Consistent marginals for a spin-½ Heisenberg branched chain with four sites and one pendant spin per cell

Each cell n ∈ ℤ has spins aₙ, bₙ, cₙ and dₙ of length ½ (ħ = 1), and

H = Σₙ [aₙ·bₙ + aₙ·cₙ + cₙ·aₙ₊₁ + bₙ·dₙ].

Bound the ground-state energy per cell, e, by requiring a cluster's density matrix to look translation invariant.

Gaps and percentages come from the printed, rounded numbers, unless stated otherwise.

On the consecutive sites a₁, b₁, c₁, d₁, a₂, b₂, c₂ (written a₁…c₂), sharing each term equally among its copies gives

K = (1/2) (a₁·b₁ + a₂·b₂ + a₁·c₁ + a₂·c₂) + c₁·a₂ + b₁·d₁,

whose translates add up to H. The sectors of K begin at −1.8917 for total spin ½ (14 multiplets), −1.662 for 3/2 (14), −0.481 for 5/2 (6) and 1 for 7/2 (1). So e ≥ −1.8917 (bounds are verified and rounded outwards). Averaged over translations, the true state has the same reduced density matrix (marginal) on a₁b₁c₁ and a₂b₂c₂, and minimizing ⟨K⟩ under that condition raises the bound to −1.8512. To see what matters, each row below requires one more operator to have the same mean on all its copies in the cluster. Each was picked for its gain and simplicity, from up to 13 tried at that step.

operator | copies' means in the previous optimal density matrix | e ≥ | part of the full gain so far | lost if only this row is dropped (from unrounded values)
bₙ·cₙ | 0.10, 0.25 | −1.8526 | 97% | 53%
aₙ·cₙ | −0.47, −0.34 | −1.8524 | 97% | 3%
aₙ·bₙ | −0.235, −0.204 | −1.8512 | 100% | 3%

The multipliers of these conditions add terms that cancel between translates. Rounded, they give the certificate

K′ = 0.4 a₁·b₁ + 0.6 a₂·b₂ + 0.3 a₁·c₁ + 0.7 a₂·c₂ + c₁·a₂ + b₁·d₁ − 0.3 b₁·c₁ + 0.3 b₂·c₂.

The sectors of K′ begin at −1.85201 for total spin ½, −1.660 for 3/2, −0.569 for 5/2 and 1 for 7/2. So e ≥ −1.8521. The last row's −1.8512 uses the multipliers before rounding, in a separate certificate.

Matrix-product states of bond dimension χ give e ≤ −1.41899 (χ = 2), −1.726 (χ = 4), −1.749 (χ = 8) and −1.753 (χ = 16 to 32). The best product state found has −1.000, so the correlation energy is about 0.753. The table's three lower bounds impose no condition, equal means for the terms of H, and equal marginals. The gap from the third to −1.753 is given relative to the correlation energy.

best cluster tried of each length | states | no condition | terms of H | marginals | gap | time
a₁…a₂ | 32 | −1.928 | −1.928 | −1.928 | 23% | 0.03 s
c₁…d₂ | 64 | −1.855 | −1.855 | −1.855 | 14% | 0.02 s
a₁…c₂ | 128 | −1.8917 | −1.873 | −1.8512 | 13% | 0.07 s
a₁…d₂ | 256 | −1.873 | −1.854 | −1.8511 | 13% | 0.1 s
c₁…c₃ | 512 | −1.878 | −1.812 | −1.796 | 5.7% | 0.09 s
b₁…c₃ | 1024 | −1.898 | −1.812 | −1.794 | 5.4% | 0.2 s
a₁…c₃ | 2048 | −1.841 | −1.805 | −1.794 | 5.4% | 0.9 s
a₁…d₃ | 4096 | −1.825 | −1.798 | −1.794 | 5.4% | 3 s

Hence −1.794 ≤ e ≤ −1.753. The lower bound comes from the marginals on a₁…c₃, by a separate certificate that is not printed. On a₁…d₃, operators outside H close 9% of the gap left at −1.798.

uncertified mean | optimum on 7 spins | on 12 | trial state
aₙ·bₙ | −0.218 | −0.234 | −0.251
aₙ·cₙ | −0.469 | −0.436 | −0.416
cₙ·aₙ₊₁ | −0.469 | −0.436 | −0.412
bₙ·dₙ | −0.696 | −0.687 | −0.675
bₙ·cₙ | 0.127 | 0.126 | 0.126

The optimum has entropy 1.00 bits on a₁…c₂ but 2.10 on a₁b₁c₁, a drop that no translation-invariant state can have. On a₁…d₃ the drop is 1.3 bits.